Exact dimer ground states of a spin-(1, 1, ½, ½) chain with two dimers per cell

Each cell n ∈ ℤ has spins aₙ, bₙ, cₙ and dₙ of lengths 1, 1, ½ and ½ (ħ = 1), in that order. With Tₙ = aₙ + bₙ and Uₙ = cₙ + dₙ,

H = D + λV, D = Σₙ [0.5 Tₙ² + 0.5 Uₙ²], V = Σₙ [cₙ·Tₙ₊₁ + 2 bₙ₊₁·Tₙ + dₙ·Uₙ₊₁ + 2 aₙ₊₁·Uₙ].

Singlets on these dimers have energy 0. Bracket the range −λ₋ ≤ λ ≤ λ₊ in which no state is lower.

Bounds are rounded outwards (lower ones down, upper ones up), but values after ≈ are rounded to the nearest. Percentages come from the printed bounds.

If C is a spin, or a sum of spins, outside a dimer of total spin T, and has length at most ℓ, then −r T²/2 ≤ C·T ≤ ℓ T²/2, with r = 1 for ℓ = ½ and ℓ + 1 otherwise, the triplet being the worst case. H ≥ 0 as long as each dimer's term in D pays for its terms in λV.

For λ > 0, the terms of V, grouped by dimer, obey (cₙ₋₁ + bₙ₊₁)·Tₙ + bₙ₊₁·Tₙ ≥ −(5/2 + 2) Tₙ²/2 and (dₙ₋₁ + aₙ₊₁)·Uₙ + aₙ₊₁·Uₙ ≥ −(5/2 + 2) Uₙ²/2, so λ₊ ≥ 2/9. H is also the sum of the translates of

(1/3) T₂² + (1/6) T₃² + 0.5 U₂² + λ[c₂·T₃ + 2 b₃·T₂ + d₁·U₂ + 2 a₃·U₂],

which on d₁…b₃ first turns negative at |λ| = 0.2393 for total spin ½, 0.2596 for 3/2, 0.3830 for 5/2 and 0.7743 for 7/2 (and no sooner for any other), so λ₊ ≥ 0.239.

Any state with ⟨λV⟩ < 0 wins once |λ| > ⟨D⟩/|⟨V⟩|. Trial states that gained little or nothing are left out. As a product state that repeats every two cells, couple c₁ + b₂ (spin 3/2) with a₂ to total spin ½, pointing down, so that ⟨c₁·a₂⟩ = −5/6, ⟨a₂·b₂⟩ = −5/3, ⟨cᶻ₁⟩ = −5/18, ⟨bᶻ₂⟩ = −5/9 and ⟨aᶻ₂⟩ = 1/3; likewise c₂ + b₃ with a₃, pointing up; point d₂ up and d₁ down. Per cell this has ⟨D⟩ = 11/9 and ⟨V⟩ = −481/162, so λ₊ ≤ 198/481 ≈ 0.4116. The best state of a finite run, with singlets elsewhere, gives λ₊ ≤ 0.3803 on a₁…b₂ (total spin 0) and 0.3264 on c₁…b₃ (0). Matrix-product states of bond dimension χ give λ₊ ≤ 1.3955/4.5163 ≤ 0.309 (χ = 8), 1.2082/4.0803 ≤ 0.2962 (χ = 16) and 1.2587/4.2928 ≤ 0.2933 (χ = 32). Sharing each term among its copies in a cluster, equally or optimally, gives these lower bounds on λ₊:

best cluster tried of each length | equal shares | optimized | short of 0.2933 by | time
d₁…b₃ | 0.236 | 0.239 | 19% | 0.08 s
c₁…b₃ | 0.233 | 0.255 | 13% | 0.2 s
c₁…c₃ | 0.233 | 0.255 | 13% | 0.6 s
c₁…d₃ | 0.210 | 0.258 | 12% | 3 s

So 0.258 ≤ λ₊ ≤ 0.2933. The lower bound comes from the row c₁…d₃, and the upper from the state with χ = 32, by separate certificates that are not printed.

For λ < 0, the terms of −V, grouped by dimer, obey −(cₙ₋₁ + bₙ₊₁)·Tₙ − bₙ₊₁·Tₙ ≥ −(3/2 + 1) Tₙ²/2 and −(dₙ₋₁ + aₙ₊₁)·Uₙ − aₙ₊₁·Uₙ ≥ −(3/2 + 1) Uₙ²/2, so λ₋ ≥ 2/5. H is also the sum of the translates of

0.4 T₂² + 0.1 T₃² + 0.5 U₂² + λ[c₂·T₃ + 2 b₃·T₂ + d₁·U₂ + 2 a₃·U₂],

which on d₁…b₃ first turns negative at |λ| = 0.4145 for total spin ½, 0.4061 for 3/2, 0.4133 for 5/2 and 0.4231 for 7/2 (and no sooner for any other), so λ₋ ≥ 0.406.

As a product state that repeats every cell, point a₁, b₁, c₁, d₁ up. Per cell this has ⟨D⟩ = 4 and ⟨V⟩ = 15/2, so λ₋ ≤ 8/15 ≈ 0.5333. Finite runs give λ₋ ≤ 0.5268 on c₁…b₃ (total spin 1). Matrix-product states give λ₋ ≤ 2.0832/4.3800 ≤ 0.4757 (χ = 8), 1.4453/3.1873 ≤ 0.4535 (χ = 16) and 1.3574/3.0147 ≤ 0.4503 (χ = 32). Clusters give these lower bounds on λ₋:

best cluster tried of each length | equal shares | optimized | short of 0.4503 by | time
d₁…b₃ | 0.337 | 0.406 | 9.8% | 0.06 s
c₁…b₃ | 0.330 | 0.419 | 7.0% | 0.1 s
c₁…c₃ | 0.330 | 0.419 | 7.0% | 0.5 s
c₁…d₃ | 0.316 | 0.419 | 7.0% | 3 s

So 0.419 ≤ λ₋ ≤ 0.4503. The lower bound comes from the row c₁…b₃, and the upper from the state with χ = 32, by separate certificates that are not printed.